A trapped atom with Weyl spin–orbit coupling

A spin-½ particle in three continuum dimensions has H = ½p² + ½r² + 2σ·p + 0.1σ·L, with Pauli matrices σ and ħ = m = 1. Enclose E, the lowest level of total angular momentum J = 5/2.

Bounds, including intermediate ones, are rounded outwards (lower ones down, upper ones up). Relative gaps and percentages come from the printed numbers.

The oscillator states (n, ℓ) in this sector have ℓ = 2 or 3, and energy 2n + ℓ + 3/2. On them σ·L = 2 and −4. The term in σ·p joins (n, 2) to (n, 3), with the squared element 4(n + 7/2), and (n, 3) to (n + 1, 2), with 4(n + 1). The sector is a chain with energies aᵢ and bonds bᵢ from i to i + 1:
i | n, ℓ | aᵢ | bᵢ²
0 | 0, 2 | 3.7 | 14
1 | 0, 3 | 4.1 | 4
2 | 1, 2 | 5.7 | 18
3 | 1, 3 | 6.1 | 8
4 | 2, 2 | 7.7 | 22
5 | 2, 3 | 8.1 | 12
6 | 3, 2 | 9.7 | 26
7 | 3, 3 | 10.1 | 16
8 | 4, 2 | 11.7 | 30
9 | 4, 3 | 12.1 | 20
10 | 5, 2 | 13.7 | 34
11 | 5, 3 | 14.1 | 24
12 | 6, 2 | 15.7 | 38
13 | 6, 3 | 16.1 | 28

Cutting the chain gives upper bounds. For lower bounds, Cauchy–Schwarz trades each bond b of the tail for shifts −w and −b²/w of its two sites. If the tail then stays above ε, there are at most as many levels below ε as negative pivots dᵢ = aᵢ − ε − bᵢ²/dᵢ₊₁.

Keep 6 sites, with w alternating between 2 and 3 from b₅ on. Site 6 becomes 9.7 − 3 − 12/2 ≥ 0.700, and site 7 becomes 10.1 − 2 − 26/3 ≥ −0.567. Every two sites these rise by 0 and 0.67. At ε = −0.600:
  d₅ = 8.7 − 2 ≈ 6.70
  d₄ = 8.3 − 22/6.70 ≈ 5.01642
  d₃ = 6.7 − 8/5.01642 ≈ 5.10524
  d₂ = 6.3 − 18/5.10524 ≈ 2.77421
  d₁ = 4.7 − 4/2.77421 ≈ 3.25815
  d₀ = 4.3 − 14/3.25815 ≈ 0.0031
With no negative pivots, E ≥ −0.600. The plain cut at ε = −0.573 has
  d₅ = 8.673
  d₄ = 8.273 − 22/8.673 ≈ 5.736392
  d₃ = 6.673 − 8/5.736392 ≈ 5.2783952
  d₂ = 6.273 − 18/5.2783952 ≈ 2.862873
  d₁ = 4.673 − 4/2.862873 ≈ 3.275802
  d₀ = 4.273 − 14/3.275802 ≈ −0.00076
With one negative pivot, E ≤ −0.573.

Keep 12 sites, with w alternating between 2 and 2.6 from b₁₁ on. Site 12 becomes 15.7 − 2.6 − 24/2 ≥ 1.1000000, and site 13 becomes 16.1 − 2 − 38/2.6 ≥ −0.5153847. Every two sites these rise by 0 and 0.46. At ε = −0.5922741:
  d₁₁ = 14.6922741 − 2 ≈ 12.6922741
  d₁₀ = 14.2922741 − 34/12.6922741 ≈ 11.61347913
  d₉ = 12.6922741 − 20/11.61347913 ≈ 10.97013728
  d₈ = 12.2922741 − 30/10.97013728 ≈ 9.55757724
  d₇ = 10.6922741 − 16/9.55757724 ≈ 9.01820968
  d₆ = 10.2922741 − 26/9.01820968 ≈ 7.409218491
  d₅ = 8.6922741 − 12/7.409218491 ≈ 7.0726700872
  d₄ = 8.2922741 − 22/7.0726700872 ≈ 5.1817091042
  d₃ = 6.6922741 − 8/5.1817091042 ≈ 5.1483819518
  d₂ = 6.2922741 − 18/5.1483819518 ≈ 2.7960300046
  d₁ = 4.6922741 − 4/2.7960300046 ≈ 3.2616742876
  d₀ = 4.2922741 − 14/3.2616742876 ≈ 0.000000021
With no negative pivots, E ≥ −0.5922741. The plain cut at ε = −0.5922714 has
  d₁₁ = 14.6922714
  d₁₀ = 14.2922714 − 34/14.69227 ≈ 11.97813
  d₉ = 12.6922714 − 20/11.97813 ≈ 11.022562
  d₈ = 12.2922714 − 30/11.022562 ≈ 9.570581
  d₇ = 10.6922714 − 16/9.570581 ≈ 9.02048157
  d₆ = 10.2922714 − 26/9.02048157 ≈ 7.409941915
  d₅ = 8.6922714 − 12/7.409941915 ≈ 7.0728255072
  d₄ = 8.2922714 − 22/7.0728255072 ≈ 5.181774757
  d₃ = 6.6922714 − 8/5.181774757 ≈ 5.148398813
  d₂ = 6.2922714 − 18/5.148398813 ≈ 2.796038755
  d₁ = 4.6922714 − 4/2.796038755 ≈ 3.261676065
  d₀ = 4.2922714 − 14/3.261676065 ≈ −0.00000034
With one negative pivot, E ≤ −0.5922714.

In exact arithmetic, with gaps relative to the oscillator energy 1:
sites | first w | lower | upper | relative gap | seconds
1 | 4.7 | −1.1 | 3.8 | 4.9 | 0.02
2 | 2 | −1.0 | 0.2 | 1.2 | 0.03
3 | 3.8 | −0.67 | −0.18 | 0.49 | 0.03
4 | 2 | −0.67 | −0.44 | 0.23 | 0.04
5 | 3.3 | −0.600 | −0.526 | 0.074 | 0.04
6 | 2 | −0.600 | −0.573 | 0.027 | 0.04
8 | 2 | −0.5927 | −0.5907 | 0.0020 | 0.04
10 | 2 | −0.592289 | −0.592203 | 8.6e-5 | 0.04
12 | 2 | −0.5922741 | −0.5922714 | 2.7e-6 | 0.04
15 | 2.6 | −0.5922737078 | −0.5922736997 | 8.1e-9 | 0.04

The eigenstate's weights on sites 0 to 11 are about 0.2731, 0.3595, 0.1839, 0.1249, 0.0372, 0.0164, 0.0036, 0.0011, 2.0e-4, 5.0e-5, 7.3e-6 and 1.5e-6 (uncertified). Second-order perturbation theory from site 0 gives 3.7 − 14/0.4 ≈ −31.300, which is below the best lower bound by 3070% of 1.

The lowest level at four values of J:
J | without σ·p | lower | upper
1/2 | 1.5 | −1.42131 | −1.42130
3/2 | 2.6 | −1.05597 | −1.05596
5/2 | 3.7 | −0.59228 | −0.59227
7/2 | 4.8 | −0.06592 | −0.06591
Of these, J = 1/2 is the lowest.